Consistent marginals for the cluster chain in a field

Each site n ∈ ℤ has a spin ½, with Pauli matrices Xₙ, Yₙ, Zₙ, and

H = Σₙ [−XₙZₙ₊₁Xₙ₊₂ − 1.5 Zₙ].

Bound the ground-state energy per site, e, by requiring a cluster's density matrix to look translation invariant.

Gaps and percentages come from the printed, rounded numbers.

On sites 1…5, sharing each term equally among its copies gives

K = −(1/3) (X₁Z₂X₃ + X₂Z₃X₄ + X₃Z₄X₅) − (3/10) (Z₁ + Z₂ + Z₃ + Z₄ + Z₅),

whose translates add up to H. The sectors of K begin at −1.76835 for even parity of the number of steps down from all spins up and −1.526 for odd. So e ≥ −1.7684 (bounds are verified and rounded outwards). Averaged over translations, the true state has the same reduced density matrix (marginal) on sites 1…4 and on 2…5, and minimizing ⟨K⟩ under that condition raises the bound to −1.7153. To see what matters, each row below requires one more operator to have the same mean on all its copies in the cluster. Each was picked for its gain and simplicity, from up to 13 tried at that step.

operator | copies' means in the previous optimal density matrix | e ≥ | part of the full gain so far
Zₙ | 0.84, 0.87, 0.74, 0.87, 0.84 | −1.7445 | 45%
XₙZₙ₊₁Xₙ₊₂ | 0.46, 0.55, 0.46 | −1.7153 | 100%

The multipliers of these conditions add terms that cancel between translates. Rounded, they give the certificate

K′ = −0.5 X₁Z₂X₃ − 0.5 X₃Z₄X₅ − 0.25 Z₁ − Z₃ − 0.25 Z₅.

The sectors of K′ begin at −1.71683 for even parity and −1.71683 for odd. The lowest is a root of 4λ³ + 4λ² − 9λ − 7. So e ≥ −1.7169. The last row's −1.7153 uses the multipliers before rounding, in a separate certificate.

On sites 1…7, equal shares give −1.7341, and equal marginals on 1…6 and on 2…7 give −1.6901.

operator | copies' means in the previous optimal density matrix | e ≥ | part of the full gain so far
Zₙ | 0.88, 0.89, 0.79, 0.81, 0.79, 0.89, 0.88 | −1.7061 | 64%
XₙZₙ₊₁Xₙ₊₂ | 0.47, 0.45, 0.35, 0.45, 0.47 | −1.6901 | 100%

Rounded, the multipliers of these conditions give

K″ = −0.3 X₁Z₂X₃ − 0.5 X₃Z₄X₅ − 0.2 X₅Z₆X₇ − 0.1 Z₁ − 0.7 Z₃ − 0.6 Z₅ − 0.1 Z₇.

The sectors of K″ begin at −1.6930 for even parity and −1.6930 for odd. So e ≥ −1.6930. The last row's −1.6901 uses the multipliers before rounding, in a separate certificate.

Matrix-product states of bond dimension χ give e ≤ −1.617 (χ = 2) and −1.671 (χ = 4 to 32). The best product state found has −1.531, so the correlation energy is about 0.140. The table's three lower bounds impose no condition, equal means for the terms of H, and equal marginals. The gap from the third to −1.671 is given relative to the correlation energy.

cluster | states | no condition | terms of H | marginals | gap | time
1, 2, 3 | 8 | −1.915 | −1.803 | −1.803 | 94% | 0.02 s
1…4 | 16 | −1.803 | −1.803 | −1.803 | 94% | 0.3 s
1…5 | 32 | −1.7684 | −1.7153 | −1.7153 | 32% | 0.02 s
1…6 | 64 | −1.747 | −1.7153 | −1.7153 | 32% | 0.04 s
1…7 | 128 | −1.7341 | −1.6901 | −1.6901 | 14% | 0.4 s

Hence −1.6901 ≤ e ≤ −1.671. The lower bound comes from the marginals on sites 1…7, by a separate certificate that is not printed. On sites 1…7, operators outside H add nothing to the digits of −1.6901.

uncertified mean | optimum on 5 spins | on 7 | trial state
XₙZₙ₊₁Xₙ₊₂ | 0.459 | 0.416 | 0.356
Zₙ | 0.837 | 0.849 | 0.877

The optimum has entropy 0.41 bits on sites 1…5 but 0.81 on 1…4, a drop that no translation-invariant state can have. On 1…7 the drop is 0.39 bits.

With coefficient g on O = Zₙ, equal marginals within sites 1…6 and freshly optimized trial states with χ ≤ 16 give:

g | e ≥ | e ≤ | product state | gap | ⟨O⟩ at the optimum | in the trial state
−0.375 | −1.0417 | −1.0354 | −0.7051 | 1.9% | 0.238 | 0.191
−0.75 | −1.185 | −1.146 | −0.945 | 19% | 0.518 | 0.409
−1.5 | −1.7153 | −1.671 | −1.531 | 32% | 0.837 | 0.877
−2.25 | −2.386 | −2.362 | −2.250 | 21% | 0.931 | 0.949
−3 | −3.098 | −3.083 | −3.000 | 18% | 0.963 | 0.972